Temple–Kato bounds from the top down for a hindered plane rotor

(a) A plane rotor has H = −d²/dθ² + V with V = −(1/2) cos 2θ − (1/20) cos 4θ, on 2π-periodic functions and in units of its rotational constant. E₀ < E₁ < … are its levels among states even in θ. Starting from a crude lower bound on E₂, enclose E₁ and then E₀.
(b) As in (a), with V = −(1/2) cos 2θ − (1/5) cos 4θ.
(c) As in (a), with V = −(1/2) cos 2θ − (1/2) cos 4θ.

Bounds are rounded outwards (lower ones down, upper ones up), and energy variances are rounded up. Gaps and percentages come from the rounded numbers as printed.

(a) With c = cos θ ∈ [−1, 1], V = −2c⁴/5 − 3c²/5 + 9/20.

Without V, level n is n². Since
  V + 11/20 = −2c⁴/5 − 3c²/5 + 1 = (1 − c²)(2c²/5 + 1) ≥ 0
min–max gives E₂ ≥ 4 − 11/20 = 69/20 > 10/3.

Write η for a state's mean energy and σ² for its variance. For χ = c + c³/6, (H − 1)χ = −c⁷/15 − c⁵/2 + 97c³/120 − 11c/20. Averaging over the normalized measure, ⟨cⁿ⁺²⟩/⟨cⁿ⟩ = (n + 1)/(n + 2) and odd moments vanish, so ⟨c²⟩ = 1/2, ⟨c⁴⟩ = 3/8, ⟨c⁶⟩ = 5/16, ⟨c⁸⟩ = 35/128, ⟨c¹⁰⟩ = 63/256, ⟨c¹²⟩ = 231/1024 and ⟨c¹⁴⟩ = 429/2048. Then
  ‖χ‖² = ⟨c⁶/36 + c⁴/3 + c²⟩ = 5/576 + 1/8 + 1/2 = 365/576
  (χ, (H − 1)χ) = ⟨−c¹⁰/90 − 3c⁸/20 − 263c⁶/720 + 43c⁴/60 − 11c²/20⟩ = −7/2560 − 21/512 − 263/2304 + 43/160 − 11/40 = −1891/11520
  ‖(H − 1)χ‖² = ⟨c¹⁴/225 + c¹²/15 + 32c¹⁰/225 − 147c⁸/200 + 17329c⁶/14400 − 1067c⁴/1200 + 121c²/400⟩ = 143/153600 + 77/5120 + 7/200 − 1029/5120 + 17329/46080 − 1067/3200 + 121/800 = 4043/92160
so η₁ = 1 + (−1891/11520)/(365/576) = 5409/7300 and σ₁² = (4043/92160)/(365/576) − (1891/7300)² < 0.00213. As (H − E₁)(H − 10/3) ≥ 0, E₁ ≥ 5409/7300 − 0.00213/(10/3 − 5409/7300) > 0.7401.

Now E₁ ≥ 18/25 serves in Temple's inequality for the lowest level. For ψ = 1 + c²/4, Hψ = −c⁶/10 − 11c⁴/20 + 41c²/80 − 1/20. With the same moments,
  ‖ψ‖² = ⟨c⁴/16 + c²/2 + 1⟩ = 3/128 + 1/4 + 1 = 163/128
  (ψ, Hψ) = ⟨−c⁸/40 − 19c⁶/80 − 27c⁴/64 + c²/2 − 1/20⟩ = −7/1024 − 19/256 − 81/512 + 1/4 − 1/20 = −201/5120
  ‖Hψ‖² = ⟨c¹²/100 + 11c¹⁰/100 + c⁸/5 − 443c⁶/800 + 2033c⁴/6400 − 41c²/800 + 1/400⟩ = 231/102400 + 693/25600 + 7/128 − 443/2560 + 6099/51200 − 41/1600 + 1/400 = 713/102400
so η = (−201/5120)/(163/128) = −201/6520 and σ² = (713/102400)/(163/128) − (201/6520)² < 0.00452. Thus E₀ ≥ −201/6520 − 0.00452/(18/25 + 201/6520) > −0.0369.

Since E₀ ≤ −201/6520, also (H + 201/6520)(H − E₁) ≥ 0, and χ gives Kato's E₁ ≤ 5409/7300 + 0.00213/(5409/7300 + 201/6520) < 0.7438.

So −0.0369 ≤ E₀ ≤ −0.0308, a gap of 1.2% of the zero-point energy (0.519). Numerically (uncertified) E₀ ≈ −0.03141. On the same scale the lower bound misses it by 1.1%, and the upper by 0.12%. The interval 0.7401 ≤ E₁ ≤ 0.7438, around the numerical 0.74080, is 0.48% of the numerical spacing.

(b) With c = cos θ ∈ [−1, 1], V = −8c⁴/5 + 3c²/5 + 3/10.

Without V, level n is n². Since
  V + 7/10 = −8c⁴/5 + 3c²/5 + 1 = (1 − c²)(8c²/5 + 1) ≥ 0
min–max gives E₂ ≥ 4 − 7/10 = 33/10.

For χ = c + c³/6, (H − 1)χ = −4c⁷/15 − 3c⁵/2 + 119c³/60 − 7c/10. Averaging over the normalized measure, ⟨cⁿ⁺²⟩/⟨cⁿ⟩ = (n + 1)/(n + 2) and odd moments vanish, so ⟨c²⟩ = 1/2, ⟨c⁴⟩ = 3/8, ⟨c⁶⟩ = 5/16, ⟨c⁸⟩ = 35/128, ⟨c¹⁰⟩ = 63/256, ⟨c¹²⟩ = 231/1024 and ⟨c¹⁴⟩ = 429/2048. Then
  ‖χ‖² = ⟨c⁶/36 + c⁴/3 + c²⟩ = 5/576 + 1/8 + 1/2 = 365/576
  (χ, (H − 1)χ) = ⟨−2c¹⁰/45 − 31c⁸/60 − 421c⁶/360 + 28c⁴/15 − 7c²/10⟩ = −7/640 − 217/1536 − 421/1152 + 7/10 − 7/20 = −3863/23040
  ‖(H − 1)χ‖² = ⟨16c¹⁴/225 + 4c¹²/5 + 1073c¹⁰/900 − 1673c⁸/300 + 21721c⁶/3600 − 833c⁴/300 + 49c²/100⟩ = 143/9600 + 231/1280 + 7511/25600 − 11711/7680 + 21721/11520 − 833/800 + 49/200 = 2449/46080
so η₁ = 1 + (−3863/23040)/(365/576) = 10737/14600 and σ₁² = (2449/46080)/(365/576) − (3863/14600)² < 0.0139. As (H − E₁)(H − 33/10) ≥ 0, E₁ ≥ 10737/14600 − 0.0139/(33/10 − 10737/14600) > 0.7299.

Now E₁ ≥ 7/10 serves in Temple's inequality for the lowest level. For ψ = 1 + c²/3, Hψ = −8c⁶/15 − 7c⁴/5 + 61c²/30 − 11/30. With the same moments,
  ‖ψ‖² = ⟨c⁴/9 + 2c²/3 + 1⟩ = 1/24 + 1/3 + 1 = 11/8
  (ψ, Hψ) = ⟨−8c⁸/45 − c⁶ − 13c⁴/18 + 86c²/45 − 11/30⟩ = −7/144 − 5/16 − 13/48 + 43/45 − 11/30 = −31/720
  ‖Hψ‖² = ⟨64c¹²/225 + 112c¹⁰/75 − 47c⁸/225 − 1193c⁶/225 + 929c⁴/180 − 671c²/450 + 121/900⟩ = 77/1200 + 147/400 − 329/5760 − 1193/720 + 929/480 − 671/900 + 121/900 = 1207/28800
so η = (−31/720)/(11/8) = −31/990 and σ² = (1207/28800)/(11/8) − (31/990)² < 0.0295. Thus E₀ ≥ −31/990 − 0.0295/(7/10 + 31/990) > −0.0717.

Since E₀ ≤ −31/990, also (H + 31/990)(H − E₁) ≥ 0, and χ gives Kato's E₁ ≤ 10737/14600 + 0.0139/(10737/14600 + 31/990) < 0.7536.

So −0.0717 ≤ E₀ ≤ −0.0313, a gap of 6.1% of the zero-point energy (0.667). Numerically (uncertified) E₀ ≈ −0.03346. On the same scale the lower bound misses it by 5.7%, and the upper by 0.32%. The interval 0.7299 ≤ E₁ ≤ 0.7536, around the numerical 0.73467, is 3.1% of the numerical spacing.

(c) With c = cos θ ∈ [−1, 1], V = 3c² − 4c⁴.

Without V, level n is n². Since
  V + 1 = −4c⁴ + 3c² + 1 = (1 − c²)(4c² + 1) ≥ 0
min–max gives E₂ ≥ 4 − 1 = 3.

For χ = c + c³/3, (H − 1)χ = −4c⁷/3 − 3c⁵ + 17c³/3 − 2c. Averaging over the normalized measure, ⟨cⁿ⁺²⟩/⟨cⁿ⟩ = (n + 1)/(n + 2) and odd moments vanish, so ⟨c²⟩ = 1/2, ⟨c⁴⟩ = 3/8, ⟨c⁶⟩ = 5/16, ⟨c⁸⟩ = 35/128, ⟨c¹⁰⟩ = 63/256, ⟨c¹²⟩ = 231/1024 and ⟨c¹⁴⟩ = 429/2048. Then
  ‖χ‖² = ⟨c⁶/9 + 2c⁴/3 + c²⟩ = 5/144 + 1/4 + 1/2 = 113/144
  (χ, (H − 1)χ) = ⟨−4c¹⁰/9 − 7c⁸/3 − 10c⁶/9 + 5c⁴ − 2c²⟩ = −7/64 − 245/384 − 25/72 + 15/8 − 1 = −253/1152
  ‖(H − 1)χ‖² = ⟨16c¹⁴/9 + 8c¹² − 55c¹⁰/9 − 86c⁸/3 + 397c⁶/9 − 68c⁴/3 + 4c²⟩ = 143/384 + 231/128 − 385/256 − 1505/192 + 1985/144 − 17/2 + 2 = 275/2304
so η₁ = 1 + (−253/1152)/(113/144) = 651/904 and σ₁² = (275/2304)/(113/144) − (253/904)² < 0.0738. As (H − E₁)(H − 3) ≥ 0, E₁ ≥ 651/904 − 0.0738/(3 − 651/904) > 0.687.

Now E₁ ≥ 2/3 serves in Temple's inequality for the lowest level. For ψ = 1 + c²/2, Hψ = −2c⁶ − 5c⁴/2 + 5c² − 1. With the same moments,
  ‖ψ‖² = ⟨c⁴/4 + c² + 1⟩ = 3/32 + 1/2 + 1 = 51/32
  (ψ, Hψ) = ⟨−c⁸ − 13c⁶/4 + 9c²/2 − 1⟩ = −35/128 − 65/64 + 9/4 − 1 = −5/128
  ‖Hψ‖² = ⟨4c¹² + 10c¹⁰ − 55c⁸/4 − 21c⁶ + 30c⁴ − 10c² + 1⟩ = 231/256 + 315/128 − 1925/512 − 105/16 + 45/4 − 5 + 1 = 149/512
so η = (−5/128)/(51/32) = −5/204 and σ² = (149/512)/(51/32) − (5/204)² < 0.182. Thus E₀ ≥ −5/204 − 0.182/(2/3 + 5/204) > −0.288.

Since E₀ ≤ −5/204, also (H + 5/204)(H − E₁) ≥ 0, and χ gives Kato's E₁ ≤ 651/904 + 0.0738/(651/904 + 5/204) < 0.820.

So −0.288 ≤ E₀ ≤ −0.024, a gap of 28% of the zero-point energy (0.958). Numerically (uncertified) E₀ ≈ −0.0419. On the same scale the lower bound misses it by 26%, and the upper by 1.9%. The interval 0.687 ≤ E₁ ≤ 0.820, around the numerical 0.7169, is 18% of the numerical spacing.